Two qubits with Heisenberg exchange, and two modes with bond and transverse coupling

With Pauli matrices X, Y, Z and untruncated oscillators a and b, in units of a's quantum,
H = 0.5(Z₁ + Z₂) − 0.5(X₁X₂ + Y₁Y₂ + Z₁Z₂) + a†a + 1.5b†b + 0.3(X₁X₂ + Y₁Y₂ + Z₁Z₂)(a + a†) + 0.6(X₁ + X₂)(b + b†).
Bound the ground energy E from below, by sums of squares and by constraints on the ground state's moments.

Bounds are rounded outwards (lower ones down, upper ones up). Gaps and percentages come from the printed numbers, unless stated otherwise.

H is real and commutes with Z₁Z₂(−1)^(b†b) and the relabelling (2 → 1, 1 → 2). A Ritz state with up to 10 quanta gives E ≤ −2.0021422, which is S ≈ 0.502 below the uncoupled level at −1.500. Dropping the squares A†A with A = 0.3(X₁X₂ + Y₁Y₂ + Z₁Z₂) + a and 1.5A†A with A = 0.4(X₁ + X₂) + b leaves −0.75 + 0.5(Z₁ + Z₂) − 0.8X₁X₂ − 0.32(Y₁Y₂ + Z₁Z₂), so E ≥ −2.1793, a gap of 0.35 S.

Any other squares A†A may be dropped too, if what remains acts on the qubits alone. Letting A combine a, a†, b, b† and qubit operators of the same symmetry gives −2.0202, closing 90% of that gap. Further terms in A, the best pair first, with the runners-up in brackets:
X₁X₂b and X₁X₂b†: −2.0040, 99% closed (in their place, the pair with Z₁Z₂b would reach about −2.0090 and that with Y₁Y₂b −2.0110).
Y₁Y₂b and Y₁Y₂b†: −2.00268, 99.7% closed (in their place, the pair with Z₁Z₂b would reach about −2.00268 and that with (X₁b + X₂b) −2.00397).

Pruned and rounded, such a certificate is H = R + Σ Qᵢⱼvᵢ†vⱼ, with Q positive semidefinite and given by its lower triangle:
v = (X₁X₂, Y₁Y₂, Z₁Z₂, a),
Q = [0.091; 0.09, 0.091; 0.09, 0.09, 0.091; 0.3, 0.3, 0.3, 1].
v = (X₁ + X₂, i(Y₁ + Y₂), X₁Z₂ + Z₁X₂, i(Y₁Z₂ + Z₁Y₂), b, b†, X₁X₂b, X₁X₂b†),
Q = [0.275; −0.099, 0.099; 0.099, −0.037, 0.099; −0.031, 0.026, −0.026, 0.012; 0.28, −0.07, 0.03, −0.008, 0.658; 0.02, −0.07, −0.03, −0.008, 0, 0.092; 0.28, −0.03, 0.07, −0.008, 0.078, 0, 0.658; 0.02, 0.03, 0.07, −0.008, 0, −0.078, 0, 0.092].
Expanding reproduces H's terms with oscillators, here up to adjoints and relabelling:
X₁b: 0.28 + 0.02 + 0.28 + 0.02 = 0.6
X₁X₂a: 0.3
Y₁Y₂a: 0.3
Z₁Z₂a: 0.3
a†a: 1
b†b: 0.658 + 0.092 + 0.658 + 0.092 = 1.5
iY₁b: 0.07 − 0.07 + 0.07 − 0.07 = 0
X₁Z₂b: 0.03 − 0.03 + 0.03 − 0.03 = 0
iY₁Z₂b: 0.008 − 0.008 + 0.008 − 0.008 = 0
X₁X₂b†b: 2·0.078 − 2·0.078 = 0
What remains is R = −1.427 − 0.59X₁X₂ − 0.592(Y₁Y₂ + Z₁Z₂), whose lowest eigenvalue gives E ≥ −2.021. This short version closes 89% of the first gap.

Allowing every A that is linear in the oscillators is the same as minimizing ⟨H⟩ over moments of degree 2 with all ⟨A†A⟩ ≥ 0, and gives −2.00233. An eigenstate also has ⟨[H, O]⟩ = 0, which that optimum violates. For example, with shares from unrounded bounds:
[H, X₁b] = −0.6 − 0.6X₁X₂ − 1.5X₁b + iY₁b − i(Y₁Z₂b − Z₁Y₂b) + 0.6i(Y₁Z₂ab + Y₁Z₂a†b − Z₁Y₂ab − Z₁Y₂a†b) has the mean 0.0012. Imposed alone, it closes under 1% of what is left.
[H, X₁X₂b²] = −1.2(X₁b + X₂b) − 3X₁X₂b² + i(X₁Y₂b² + Y₁X₂b²) has the mean −0.0020. Imposed alone, it closes under 1% of what is left.
[H, iY₁Z₂b] = 0.6(Y₁Y₂ − Z₁Z₂) − X₁b + X₂b + X₁Z₂b − 1.5iY₁Z₂b + 0.6(X₁ab + X₁a†b − X₂ab − X₂a†b) + 1.2(Y₁Y₂b² + Y₁Y₂b†b − Z₁Z₂b² − Z₁Z₂b†b) has the mean 0.0012. Imposed alone, it closes under 1% of what is left.
A ground state has ⟨O†[H, O]⟩ ≥ 0 as well, since O cannot lower its energy. The cases that limit the fourth moments are
O = a²: ⟨0.6(X₁X₂a†²a + Y₁Y₂a†²a + Z₁Z₂a†²a) + 2a†²a²⟩ ≤ 0.
O = ab: ⟨0.6(X₁a†b†a + X₂a†b†a) + 0.3(X₁X₂a†b†b + Y₁Y₂a†b†b + Z₁Z₂a†b†b) + 2.5a†b†ab⟩ ≤ 0.
O = b²: ⟨1.2(X₁b†²b + X₂b†²b) + 3b†²b²⟩ ≤ 0.

In the table O runs over the products whose commutator fits the degree, and ⟨Oᵢ†[H, Oⱼ]⟩ is a positive matrix. A row keeps the bound from a subset of its constraints if that came out higher.
constraints | moments | lower bound | gap/S | time
degree 2: squares | 44 | −2.00233 | 3.7e-4 | 10 ms
and [H, O] | 44 | −2.00228 | 2.7e-4 | 20 ms
and O†[H, O] | 44 | −2.00228 | 2.7e-4 | 40 ms
degree 4: squares alone | 189 | −2.00233 | 3.7e-4 | 0.1 s
and O†[H, O] for O = a², ab, b² | 189 | −2.0021513 | 1.8e-5 | 0.1 s
and [H, O] | 189 | −2.0021513* | 1.8e-5 | 0.2 s
and O†[H, O] | 189 | −2.0021475* | 1.1e-5 | 0.5 s
*Proved, but the solver was too inaccurate to tell whether these constraints give more.
Squares of degree 4 alone gain nothing, as their quartic terms cannot cancel. The solver's residuals are bounded with the ground state's ‖aᵏψ‖ ≤ 0.9ᵏ and ‖bᵏψ‖ ≤ 0.8ᵏ, which follow from taking those powers for O. Maximizing ⟨H⟩ under the last row's constraints gives E ≤ −2.0021372 with no trial state.

With ⟨H⟩ held below the Ritz bound, the sixth row encloses these moments of the equal mixture of ground states:
moment | first row's optimum (uncertified) | proved
⟨Z₁⟩ | −0.744 | [−0.7445, −0.7444]
⟨X₁X₂⟩ | 0.483 | [0.4830, 0.4831]
⟨Y₁Y₂⟩ | −0.115 | [−0.1155, −0.1153]
⟨Z₁Z₂⟩ | 0.632 | [0.6323, 0.6325]
⟨X₁b⟩ | −0.467 | [−0.4665, −0.4664]
⟨X₁X₂a⟩ | −0.145 | [−0.1450, −0.1449]
⟨Y₁Y₂a⟩ | 0.035 | [0.0346, 0.0347]
⟨Z₁Z₂a⟩ | −0.190 | [−0.1898, −0.1897]
⟨a²⟩ | 0.090 | [0.0899, 0.0901]